Hydrogen in an octant of a ball: hypervirial bounds

In atomic units, H = −½∇² − 1/r acts in the 3D continuum region r < 8, 0 < θ < π/2, 0 < φ < π/2, with ψ = 0 at r = 8 and ψ = 0 on the flat part of the boundary. Use moments of the density to locate E, the second level with the angular factor sin²θ cos θ sin 2φ, and its force on the wall at r = R = 8, meaning −∂E/∂R at fixed potential. Levels are counted within that sector.

Bounds, including intermediate ones, are rounded outwards (lower ones down, upper ones up). Gaps come from the printed numbers.

With r = 8x and e = 128E, u = r × (radial function) obeys −u″ + Qu = eu, where Q = 12/x² − 16/x. Let ∫u² dx = 1 and w = u′(1)². For g(0) = 0, the commutator with g∂ + ∂g gives ⟨Dg⟩ = g(1)w, where Dg = ½g‴ + 2(e − Q)g′ − Q′g. So
  g = x: w = 2e + 16⟨1/x⟩
  g = x²: w = 4e⟨x⟩ − 24⟨1/x⟩ + 48
  g = x³: w = 6e⟨x²⟩ − 45 + 80⟨x⟩
  g = x⁴: w = 8e⟨x³⟩ − 60⟨x⟩ + 112⟨x²⟩
  g = x⁵: w = 10e⟨x⁴⟩ − 66⟨x²⟩ + 144⟨x³⟩
  g = x⁶: w = 12e⟨x⁵⟩ − 60⟨x³⟩ + 176⟨x⁴⟩
  g = x⁷: w = 14e⟨x⁶⟩ − 39⟨x⁴⟩ + 208⟨x⁵⟩
  g = x⁸: w = 16e⟨x⁷⟩ + 240⟨x⁶⟩
If Dg > 0 inside and g(1) ≤ 0, the two sides have opposite signs, so no level has that e. Dg is linear in e, so checking two energies excludes all between. The windows below are placed knowing the levels, from local-energy bounds.

g = 4x − 60x² + 382x³ − 1288x⁴ + 2427x⁵ − 2551x⁶ + 1395x⁷ − 309x⁸ has g(1) = 0 and
  x·Dg = e(8x − 240x² + 2292x³ − 10304x⁴ + 24270x⁵ − 30612x⁶ + 19530x⁷ − 4944x⁸) + 1504 − 20070x + 107840x² − 304438x³ + 502548x⁴ − 503381x⁵ + 290160x⁶ − 74160x⁷.
At e = 38 that is 1504 − 19766x + 98720x² − 217342x³ + 110996x⁴ + 418879x⁵ − 873096x⁶ + 667980x⁷ − 187872x⁸, which stays above 2.1 on 0 < x < 1, coming closest near x = 0.54.
At e = 48 that is 1504 − 19686x + 96320x² − 194422x³ + 7956x⁴ + 661579x⁵ − 1179216x⁶ + 863280x⁷ − 237312x⁸, which stays above 1.7 on 0 < x < 1, coming closest near x = 0.48.
This excludes 38 ≤ e ≤ 48.

g = 12x − 167x² + 969x³ − 2827x⁴ + 3781x⁵ − 6802x⁷ + 8893x⁸ − 4879x⁹ + 1020x¹⁰ has g(1) = 0 and
  x·Dg = e(24x − 668x² + 5814x³ − 22616x⁴ + 37810x⁵ − 95228x⁷ + 142288x⁸ − 87822x⁹ + 20400x¹⁰) + 4200 − 51621x + 247140x² − 566170x³ + 544464x⁴ + 265278x⁵ − 1414816x⁶ + 1841580x⁷ − 1180208x⁸ + 310080x⁹.
At e = 54 that is 4200 − 50325x + 211068x² − 252214x³ − 676800x⁴ + 2307018x⁵ − 1414816x⁶ − 3300732x⁷ + 6503344x⁸ − 4432308x⁹ + 1101600x¹⁰, which stays above 1.1 on 0 < x < 1, coming closest near x = 0.51.
At e = 58 that is 4200 − 50229x + 208396x² − 228958x³ − 767264x⁴ + 2458258x⁵ − 1414816x⁶ − 3681644x⁷ + 7072496x⁸ − 4783596x⁹ + 1183200x¹⁰, which stays above 1.2 on 0 < x < 1, coming closest near x = 0.49.
This excludes 54 ≤ e ≤ 58.

Local-energy bounds show that the second level is the only one between e = 58 and 116, with the next Δ ≈ 75.2 higher. For each degree of g, linear programs extend chains of excluded windows inwards from those two values until the steps become small, each aimed part of the way to the known level and checked exactly. On what is left, any g with g(1) = 1 puts w between the extremes of Dg.
degree | new windows | e ≥ | e ≤ | gap/Δ | w ≥ | w ≤ | seconds
4 | 0 | 58 | 116 | 0.77 | – | – | 0.05
6 | 0 | 58 | 116 | 0.77 | – | – | 0.07
8 | 0 | 58 | 116 | 0.77 | – | – | 0.1
10 | 4 | 67 | 116 | 0.65 | – | – | 0.2
12 | 15 | 76 | 87 | 0.15 | 182 | 205 | 0.7
14 | 12 | 77.6 | 78.8 | 0.016 | 185.9 | 188.4 | 0.7
16 | 14 | 78.20 | 78.34 | 0.0019 | 187.21 | 187.48 | 1
The best of these give 0.6109 ≤ E ≤ 0.6121, and the force w/(2R³) = w/1024 lies between 0.18282 and 0.18309.

The eigenfunction has e ≈ 78.3, ⟨1/x⟩ ≈ 1.925, ⟨x⟩ ≈ 0.5927 and ⟨x²⟩ ≈ 0.3938 (uncertified), so the first relation reads w ≈ 156.6 + 30.8 ≈ 187.